The magnetization curve of a spin-(½, ½, 5/2) Heisenberg strip with three sites, one square and one pendant spin per cell

Each cell n ∈ ℤ has spins aₙ, bₙ and cₙ of lengths ½, ½ and 5/2 (ħ = 1), and

H = H₀ − h Sᶻ_total, with H₀ = Σₙ [aₙ·bₙ + aₙ·bₙ₊₁ + bₙ·aₙ₊₁ + bₙ·cₙ].

Bound M, the ground state's Sᶻ per cell, for h ≥ 0.

Bounds on energies, M and h are rounded outwards (lower ones down, upper ones up). Widths come from the printed bounds.

Let e(h) be the ground-state energy per cell. At h = 3.6, the translates of

K = 0.7 a₁·b₁ + 0.3 a₂·b₂ + a₁·b₂ + b₁·a₂ + b₁·c₁ − 2.2 aᶻ₁ − 1.4 aᶻ₂ − 2.8 bᶻ₁ − 0.8 bᶻ₂ − 3.6 cᶻ₁

add up to H. The lowest sectors of K begin at −9.574 for total Sᶻ = 3/2 (15 states), −11.607 for 5/2 (11), −11.653 for 7/2 (5) and −10.6 for 9/2 (1). So e(3.6) ≥ −11.653.

Below, L ≤ e comes in the same way from clusters of up to eight spins, with optimized weights. These are separate certificates, which are not printed, and L(3.6) = −11.4794 improves on the bound from K. A matrix-product state with ⟨H₀⟩ ≤ ε and magnetization m (both rounded safely) gives e ≤ U = ε − hm, rounded up. Reversing all spins shows that M ≥ 0 for h > 0. A ground state at h is a trial state at h′, so (h′ − h)M ≤ U(h) − L(h′), and the best h′ on each side gives the last column. A cluster certificate proves M = 3.5 for h > 4.937.

h | ε | m | U | L | proved M
0 | −2.4721 | 2.5 | −2.4721 | −2.497 | within ±2.51
0.4 | −2.4721 | 2.5 | −3.4721 | −3.4819 | 2.437 to 2.503
0.8 | −2.4721 | 2.5 | −4.4721 | −4.4797 | 2.475 to 2.503
1.2 | −2.4721 | 2.5 | −5.4721 | −5.4789 | 2.487 to 2.504
1.6 | −2.4721 | 2.5 | −6.4721 | −6.4785 | 2.491 to 2.504
2 | −2.4721 | 2.5 | −7.4721 | −7.4784 | 2.493 to 2.505
2.4 | −2.4721 | 2.5 | −8.4721 | −8.4784 | 2.495 to 2.507
2.8 | −2.4721 | 2.5 | −9.4721 | −9.4786 | 2.496 to 2.509
3.2 | −2.4721 | 2.5 | −10.4721 | −10.4789 | 2.496 to 2.513
3.6 | −2.4721 | 2.5 | −11.4721 | −11.4794 | 2.497 to 2.526
4 | −2.4721 | 2.5 | −12.4721 | −12.4822 | 2.49 to 2.80
4.4 | −0.5132 | 2.9665 | −13.5658 | −13.591 | 2.70 to 3.21
4.8 | 0.9734 | 3.29 | −14.8186 | −14.847 | 3.06 to 3.46
5.2 | 2 | 3.5 | −16.2 | −16.2 | 3.5

The trial energy −2.4721 − 2.5h exceeds L(0.4) by at most 0.0098 and L(4) by at most 0.0101, so 2.5 − 0.0098/(h − 0.4) ≤ M ≤ 2.5 + 0.0101/(4 − h) in between. For 1 ≤ h ≤ 3, this keeps M within 2.483 to 2.511, where 5/2 is 5/7 of saturation. The trial state at h = 0 has, averaged over n, ⟨aᶻₙ⟩ = 0.470, ⟨bᶻₙ⟩ = −0.396, ⟨cᶻₙ⟩ = 2.426, ⟨aₙ·bₙ⟩ = −0.293, ⟨aₙ·bₙ₊₁⟩ = −0.290, ⟨bₙ·aₙ₊₁⟩ = −0.290 and ⟨bₙ·cₙ⟩ = −1.600.

At h = 2, the rows 0.4 and 3.6 give (−3.4819 + 7.4721)/1.6 ≤ M ≤ (−7.4721 + 11.4794)/1.6. That interval depends on the cluster (a run of sites in the order a₁, b₁, c₁, a₂, …) as follows. The row a₁…b₂ beats the −11.653 of K on the same cluster, because K has simple weights in place of the optimal ones.

best of up to three clusters of each length, by the sum of both L | L(0.4) | L(3.6) | M(2) | width, as a part of saturation | time
a₁…b₂ | −3.691 | −11.611 | 2.36 to 2.59 | 6.6% | 0.09 s
a₁…c₂ | −3.61 | −11.61 | 2.41 to 2.59 | 5.1% | 0.2 s
a₁…a₃ | −3.497 | −11.572 | 2.484 to 2.563 | 2.3% | 0.4 s
first table (up to 8 spins) | −3.4819 | −11.4794 | 2.493 to 2.505 | 0.34% | 2 s

The rounded table can't prove an exactly flat plateau, but it limits how wide one can be. A state of magnetization M has ⟨H₀⟩ ≥ L + hM for every row of the first table. To be a ground state it must lie at or below every trial energy, which is possible only between the fields listed here for chosen values of M.

M | ⟨H₀⟩ ≥ | lowest h | highest h
1/2 | −2.497 | 0 | (−2.4721 + 2.497)/(2.5 − 0.5) ≤ 0.02
3/2 | −2.497 | 0 | (−2.4721 + 2.497)/(2.5 − 1.5) ≤ 0.03
5/2 | −2.4784 | 0 | (−0.5132 + 2.4784)/(2.9665 − 2.5) ≤ 4.22